Seven quantum particles joined as a network of 10 bonds: bounds from springs

Seven distinguishable particles of mass 1 move in the three-dimensional continuum at zero total momentum. They are bonded along 12, 13, 14, 15, 16, 23, 24, 34, 56, 67, and H = Σpᵢ²/2mᵢ + Σ_bonds v(r), with ħ = 1. Bound the ground-state energy E for v = ln r and v = r.

Bounds are rounded outwards (lower ones down, upper ones up), and the constants in their formulas in the safe direction; error margins can move even an exact value by one in its last digit. Percentages come from the printed numbers.

If the kinetic energy is at least Σap², with each p conjugate to its bond, then E is at least the sum of the lowest levels e(a) of ap² + v. The naive split divides each particle's 1/2m equally among its bonds. Any springs kr²/2 on the bonds give a split that wastes nothing: if their ground state has ⟨r²⟩ = (3/2)D on a bond, then a = kD²/2 and p = Σₗ⟨rₗ·r⟩pₗ/⟨r²⟩ (optimized Hall–Post). In the tables D, a and e are rounded down in turn, and sums count each bond of a row. For k = 1 the normal modes' z = ω² solve (z − 4)²(z⁴ − 12z³ + 45z² − 58z + 21) = 0, and are 0.596, 1.52, 3.83, 4, 4, 6.06, so Σω = ΣD ≈ 10.42.
bonds | naive a | D | a
12, 13, 14 | 1/10 + 1/6 = 4/15 | 0.954635 | 0.455663
15 | 1/10 + 1/4 = 7/20 | 1.077353 | 0.580344
16 | 1/10 + 1/6 = 4/15 | 1.034382 | 0.534973
23, 24, 34 | 1/6 + 1/6 = 1/3 | 0.999999 | 0.499999
56 | 1/4 + 1/6 = 5/12 | 1.121425 | 0.628797
67 | 1/6 + 1/2 = 2/3 | 1.325184 | 0.878056

For v = ln r, scaling gives e(a) ≥ 1.04433 + (ln a)/2. The best springs obey k ∝ 1/D, solved by iteration (0.06 s) and rounded.
bond | naive e | e at k = 1 | tuned k | D | a | e
12 (×3) | 0.3834 | 0.65132 | 1 | 0.96602 | 0.46659 | 0.66317
15 | 0.5194 | 0.77226 | 0.81 | 1.19184 | 0.57529 | 0.76788
16 | 0.3834 | 0.73156 | 0.85 | 1.13867 | 0.55104 | 0.74635
23 (×3) | 0.4950 | 0.69775 | 0.95 | 1.01929 | 0.49350 | 0.69121
56 | 0.6065 | 0.81235 | 0.76 | 1.27457 | 0.61732 | 0.80314
67 | 0.8415 | 0.97930 | 0.55 | 1.76239 | 0.85415 | 0.96550
Summing over bonds gives E ≥ 4.9860 (naive), 7.34268 (k = 1) and 7.34601 (tuned k). Parabolas α + 0.475 kr²/2 that touch v lie above it, so envelope theory gives Σα + (3/2)Σω ≤ −0.5781 + 14.5115 × √0.475, and E ≤ 9.4233. A Gaussian with variances sD has ⟨H⟩ ≤ 3.6279/s + 5 ln s + 4.1824, so E ≤ 7.5785 at s = 0.726. Write it as exp(−ρ²/4s). Any function of this hyperradius ρ sees at most −0.80620∇² + 10 ln ρ − 9.9865 in 18 dimensions, the operator that reproduces those terms, so E ≤ 7.5325.
Thus 7.34601 ≤ E ≤ 7.5325. Relative to ⟨T⟩ = 5, the three splits fall short by 51%, 3.8% and 3.7%, and the envelope misses by 38%. Tuning the springs closes 2% of the gap left at k = 1.

For v = r, scaling gives e(a) ≥ 2.3381 a^(1/3). The best springs obey k ∝ 1/√D, solved by iteration (0.06 s) and rounded.
bond | naive e | e at k = 1 | tuned k | D | a | e
12 (×3) | 1.504 | 1.79919 | 1 | 0.960146 | 0.460940 | 1.80611
15 | 1.647 | 1.95025 | 0.93 | 1.116265 | 0.579412 | 1.94921
16 | 1.504 | 1.89804 | 0.95 | 1.068880 | 0.542689 | 1.90712
23 (×3) | 1.621 | 1.85574 | 0.97 | 1.011443 | 0.496163 | 1.85099
56 | 1.746 | 2.00308 | 0.9 | 1.175913 | 0.622247 | 1.99610
67 | 2.042 | 2.23891 | 0.81 | 1.465547 | 0.869870 | 2.23193
Summing over bonds gives E ≥ 16.314 (naive), 19.05507 (k = 1) and 19.05566 (tuned k). Parabolas α + 0.785 kr²/2 that touch v lie above it, so envelope theory gives Σα + (3/2)Σω ≤ 6.731 + 15.185 × √0.785, and E ≤ 20.185. A Gaussian with variances sD has ⟨H⟩ ≤ 3.7961/s + 16.504 √s, so E ≤ 19.111 at s = 0.596. Functions of its hyperradius see at most −0.84358∇² + 3.9445 ρ in 18 dimensions, so E ≤ 19.099.
Thus 19.05566 ≤ E ≤ 19.099. Relative to the best upper bound, the three splits fall short by 15%, 0.23% and 0.23%, and the envelope misses by 5.7%. Tuning the springs closes 1% of the gap left at k = 1.